The equation of state of the spinless t–V model on the chain with third-neighbour bonds

Spinless fermions move on an infinite one-dimensional lattice. The bonds are of two types:
  α (first neighbours): j–(j+1), with t = 1, V = −1
  β (third neighbours): j–(j+3), with t = −0.5, V = −0.5
Each site has four bonds.

  H = Σ_bonds [−t T_ij + V n_i n_j],

with T_ij = c†_i c_j + h.c. and n_i = c†_i c_i. Let e(n) be the ground-state energy per site at n fermions per site. What do bounds on it prove about the chemical potential, the charge gap at n = 1/2 and phase separation?

Bounds are rounded outwards (lower ones down, upper ones up), and the lines' intercepts down. Percentages come from the printed numbers.

Lower bounds come from Anderson's argument. In a symmetry-averaged state equivalent terms have equal means, so one cell of H − μ Σ n_i has the same mean as any cluster operator h with the same total coefficient for each type of term. That mean is at least the lowest level of h over all particle numbers. The coefficients are optimized on the sites 0 1 2 3 4 6, and then on 0 1 2 3 4 5 6 7 8 9 10 11 12, in 2 s a point. Upper bounds are from matrix-product states of bond dimension up to 56. The gap between the two is given relative to the energy that the upper bound gains over uncorrelated sites, filled at random.

At n = 1/2, with sites numbered from 1 as listed, the coefficients on six sites, at μ = −1.5, round to
  h = −0.04 T_12 − 0.07 T_23 − 0.4 T_34 − 0.49 T_45 + 0.28 T_14 + 0.04 T_25 + 0.18 T_46 − 0.04 n_1 n_2 − 0.15 n_2 n_3 − 0.28 n_3 n_4 − 0.53 n_4 n_5 − 0.43 n_1 n_4 − 0.12 n_2 n_5 + 0.05 n_4 n_6 + 0.24 n_1 + 0.16 n_2 + 0.21 n_3 + 0.59 n_4 + 0.32 n_5 − 0.02 n_6.
With 0, 1, 2, … fermions the lowest levels are about 0.00, −0.325, −0.328, −0.328, −0.325, −0.320, 0.00. The proved minimum gives e ≥ −0.3279 − 1.5 × 0.5 = −1.0779. A separate certificate, not shown, has less rounded coefficients, and its own minimum over all particle numbers gives −1.0758.

The table's other lower bounds, including all those on 13 sites, come from separate certificates that are not shown. Unless stated otherwise, what follows uses the better lower bound in each row. Each certificate holds at every density, as a line of slope μ below e(n).
n | lower bound, 6 sites | lower bound, 13 sites | upper bound | uncorrelated sites | gap | the better bound's line
1/5 | −0.4783 | −0.4510 | −0.4409 | −0.0600 | 2.7% | −0.0216 − 2.147n
1/4 | −0.5978 | −0.5575 | −0.5463 | −0.0938 | 2.5% | −0.029 − 2.114n
1/3 | −0.7953 | −0.7287 | −0.7148 | −0.1667 | 2.5% | −0.0594 − 2.008n
2/5 | −0.9186 | −0.8560 | −0.8432 | −0.2400 | 2.1% | −0.1048 − 1.878n
1/2 | −1.0758 | −1.0352 | −1.0236 | −0.3750 | 1.8% | −0.2852 − 1.5n
3/5 | −1.2186 | −1.1560 | −1.1432 | −0.5400 | 2.1% | −0.4828 − 1.122n
2/3 | −1.2953 | −1.2287 | −1.2148 | −0.6667 | 2.5% | −0.5674 − 0.992n
3/4 | −1.3478 | −1.3075 | −1.2963 | −0.8438 | 2.5% | −0.6423 − 0.887n
4/5 | −1.3783 | −1.3510 | −1.3409 | −0.9600 | 2.7% | −0.6686 − 0.853n
Exactly, e(0) = 0 and e(1) = −1.5.

Since e is convex, its slopes on either side of n lie between those of any chords to a lower and a higher density. The best chords give:
  n = 1/5: μ ≥ (−0.4510 − 0)/0.2 ≥ −2.26 and μ ≤ (−0.7148 + 0.4510)/(2/15) ≤ −1.97
  n = 1/4: μ ≥ (−0.5575 − 0)/0.25 ≥ −2.23 and μ ≤ (−0.8432 + 0.5575)/0.15 ≤ −1.90
  n = 1/3: μ ≥ (−0.7287 + 0.4409)/(2/15) ≥ −2.16 and μ ≤ (−1.0236 + 0.7287)/(1/6) ≤ −1.76
  n = 2/5: μ ≥ (−0.8560 + 0.5463)/0.15 ≥ −2.07 and μ ≤ (−1.0236 + 0.8560)/0.1 ≤ −1.67
  n = 1/2: μ ≥ (−1.0352 + 0.8432)/0.1 ≥ −1.92 and μ ≤ (−1.1432 + 1.0352)/0.1 ≤ −1.08
  n = 3/5: μ ≥ (−1.1560 + 1.0236)/0.1 ≥ −1.33 and μ ≤ (−1.2963 + 1.1560)/0.15 ≤ −0.93
  n = 2/3: μ ≥ (−1.2287 + 1.0236)/(1/6) ≥ −1.24 and μ ≤ (−1.3409 + 1.2287)/(2/15) ≤ −0.84
  n = 3/4: μ ≥ (−1.3075 + 1.1432)/0.15 ≥ −1.10 and μ ≤ (−1.5 + 1.3075)/0.25 ≤ −0.77
  n = 4/5: μ ≥ (−1.3510 + 1.2148)/(2/15) ≥ −1.03 and μ ≤ (−1.5 + 1.3510)/0.2 ≤ −0.74
The charge gap at n = 1/2, the jump of the slope, is at most −1.08 + 1.92 = 0.84. Chords cannot show that it is positive.

If two densities coexist, e is linear between them. That rules out these pairs, and any that enclose them:
  0 and 1/3: mixed with weights 2/5 and 3/5, they have energy at least −0.4373, but e(1/5) ≤ −0.4409;
  1/5 and 1/2: mixed with weights 5/9 and 4/9, they have energy at least −0.7107, but e(1/3) ≤ −0.7148;
  2/5 and 3/5: mixed with weights 1/2 and 1/2, they have energy at least −1.0060, but e(1/2) ≤ −1.0236;
  1/2 and 4/5: mixed with weights 4/9 and 5/9, they have energy at least −1.2107, but e(2/3) ≤ −1.2148;
  2/3 and 1: mixed with weights 3/5 and 2/5, they have energy at least −1.3373, but e(4/5) ≤ −1.3409.

At a given μ the density minimizes e − μn. A line a + sn and a trial value Φ of e − μn then require a + (s − μ)n ≤ Φ.
  At μ = −1.9 the state with n = 2/5 reaches −0.0832, so n ≥ (−0.0832 + 0.0290)/(−2.114 + 1.9) ≥ 0.25 and n ≤ (−0.0832 + 0.2852)/(−1.5 + 1.9) ≤ 0.51.
  At μ = −1.6 the state with n = 1/2 reaches −0.2236, so n ≥ (−0.2236 + 0.1048)/(−1.878 + 1.6) ≥ 0.42 and n ≤ (−0.2236 + 0.4828)/(−1.122 + 1.6) ≤ 0.55.
  At μ = −1.4 the state with n = 1/2 reaches −0.3236, so n ≥ (−0.3236 + 0.1048)/(−1.878 + 1.4) ≥ 0.45 and n ≤ (−0.3236 + 0.4828)/(−1.122 + 1.4) ≤ 0.58.
  At μ = −1.1 the state with n = 3/5 reaches −0.4832, so n ≥ (−0.4832 + 0.2852)/(−1.5 + 1.1) ≥ 0.49 and n ≤ (−0.4832 + 0.6423)/(−0.887 + 1.1) ≤ 0.75.